Partition function of an Ising antiferromagnet on a bipyramid over a 9-gon

Spins σ = ±1 on sites a to k have H = −ΣJσσ′ over 27 bonds.
J = −1: ab, ac, ae, ag, ai, aj, bc, bj, bk, ck, de, dk, ek, fg, fk, hi, hk, ik, jk
J = −2: ad, af, ah, cd, ef, gh, gk, ij
Bound ln Z at kT = 2.

Bounds are rounded outwards (lower ones down, upper ones up), and the gaps between them come from the printed numbers.

As a trial state, keep only the tree ab, ad, af, ah, bk, cd, ef, gk, hi, ij. Correlations multiply along it, with t₁ = tanh(1/2) = 0.4621 and t₂ = tanh(1) = 0.7616, so the other bonds' J⟨σσ⟩ are: ac via d, −t₂²; ae via f, −t₂²; ag via bk, t₁²t₂; ai via h, −t₁t₂; aj via hi, t₁t₂²; bc via ad, t₁t₂²; bj via ahi, −t₁²t₂²; ck via dab, −t₁²t₂²; de via af, t₂³; dk via ab, t₁²t₂; ek via fab, −t₁²t₂²; fg via abk, −t₁²t₂²; fk via ab, t₁²t₂; gh via kba, −2t₁²t₂²; hk via ab, t₁²t₂; ik via hab, −t₁³t₂; jk via ihab, t₁³t₂². Gibbs–Bogoliubov adds (−t₁t₂ − 2t₂² + 4t₁²t₂ + 2t₁t₂² + t₂³ − t₁³t₂ − 6t₁²t₂² + t₁³t₂²)/T to 11 ln 2 + 3 ln cosh(1/2) + 7 ln cosh(1), so ln Z ≥ 10.699. Retuning the tree's correlations gives 10.804, with hi moving most, to −0.20.

If a random tree contains each bond with probability ρ, then H is the mean of tree models with couplings J/ρ, and convexity bounds ln Z from above. With the three trees
ac, ad, ag, ai, bk, ef, fk, gh, gk, ij
ae, af, aj, bj, cd, de, dk, fg, hi, hk
ab, ad, af, ah, bc, ck, ek, gk, ik, jk
equally likely, ln Z ≤ 11 ln 2 + (25/3) ln cosh(3/2) + (5/3) ln cosh(3) ≤ 18.603. Weighting all spanning trees by Π|J| makes ρ = |J| times the effective resistance: it runs from about 0.25 on ag to about 0.59 on ij. The unrounded values give 18.533.

Any n sites can hold Σρ ≤ n − 1, and within that limit the best ρ evens out |J|/ρ. The densest part is the whole graph, with Σ|J| = 35 for ten tree bonds. So ln Z ≤ 11 ln 2 + 10 ln cosh(7/4) ≤ 18.491, whatever the signs.

Splitting Z by the relative signs of some spins merges them into one, which feels the sum of their fields. Each line bounds one branch's ln Z with its own best ρ, after any constant ΣJσσ′/T among the merged spins.
g = h: field −3a − f − i − 3k; −1 + 10 ln 2 + 9 ln cosh(11/6) ≤ 16.4204
g = −h: field a − f + i − k; 1 + 10 ln 2 + 9 ln cosh(29/18) ≤ 16.5450
g = h = k: field −3a − b − c − d − e − 2f − 2i − j; −5/2 + 9 ln 2 + 5 ln cosh(19/10) + 3 ln cosh(11/6) ≤ 13.380
g = h = −k: field −3a + b + c + d + e + j; 1/2 + 9 ln 2 + 5 ln cosh(17/10) + 3 ln cosh(3/2) ≤ 14.504
g = −h = k: field a − b − c − d − e − 2f − j; 1/2 + 9 ln 2 + 5 ln cosh(17/10) + 3 ln cosh(3/2) ≤ 14.504
g = −h = −k: field a + b + c + d + e + 2i + j; 3/2 + 9 ln 2 + 8 ln cosh(13/8) ≤ 15.498
g = h = k = d: field −5a − b − 3c − 2e − 2f − 2i − j; −3 + 8 ln 2 + ln cosh(5/2) + 2 ln cosh(9/4) + ln cosh(2) + 3 ln cosh(11/6) ≤ 12.3159
g = h = k = −d: field −a − b + c − 2f − 2i − j; −2 + 8 ln 2 + 7 ln cosh(3/2) ≤ 9.5333
g = h = −k = d: field −5a + b − c + j; 1 + 8 ln 2 + ln cosh(5/2) + 4 ln cosh(11/8) + 2 ln cosh(5/4) ≤ 12.6056
g = h = −k = −d: field −a + b + 3c + 2e + j; 8 ln 2 + 7 ln cosh(3/2) ≤ 11.5333
g = −h = k = d: field −a − b − 3c − 2e − 2f − j; 8 ln 2 + 4 ln cosh(7/4) + 3 ln cosh(3/2) ≤ 12.4580
g = −h = k = −d: field 3a − b + c − 2f − j; 1 + 8 ln 2 + 2 ln cosh(7/4) + ln cosh(3/2) + 4 ln cosh(11/8) ≤ 12.5492
g = −h = −k = d: field −a + b − c + 2i + j; 2 + 8 ln 2 + 5 ln cosh(7/5) + 2 ln cosh(5/4) ≤ 12.6461
g = −h = −k = −d: field 3a + b + 3c + 2e + 2i + j; 1 + 8 ln 2 + 5 ln cosh(9/5) + 2 ln cosh(7/4) ≤ 14.3875
The table sums Z over these branches and those of further splits, giving each its own retuned tree for the lower bound. The spins are picked greedily for the upper bound, in an untimed search. Gaps are relative to ln Z − 11 ln 2, which by enumeration is 3.858.
spins merged | ln Z ≥ | ln Z ≤ | gap | time
gh | 10.997 | 17.178 | 160% | 0.2 s
ghk | 11.132 | 16.119 | 129% | 0.3 s
ghkd | 11.285 | 14.997 | 96% | 0.4 s
ghkda | 11.345 | 13.464 | 55% | 0.5 s
ghkdaj | 11.439 | 12.326 | 23% | 0.7 s
ghkdaje | 11.472 | 11.626 | 4.0% | 0.9 s
ghkdajeb | 11.482 | 11.483 | 0.026% | 0.2 s

Of 18 rings of 3 bonds, all are frustrated; of 54 rings of 4 bonds, none is frustrated. Enumeration gives the levels −15 (×16), −13 (×42), −11 (×82), −9 (×120), … and ln Z = 11.483. Bethe's choice ρ = 1 gives 13.377, which the bounds already show to be too high. At other temperatures, without branching, ln Z is bounded as follows.
T | tree ≥ | exact | reweighted ≤
8 | 7.86 | 7.97 | 8.56
4 | 8.50 | 8.84 | 11.05
1 | 17.38 | 18.16 | 35.71
1/2 | 32.11 | 32.82 | 70.70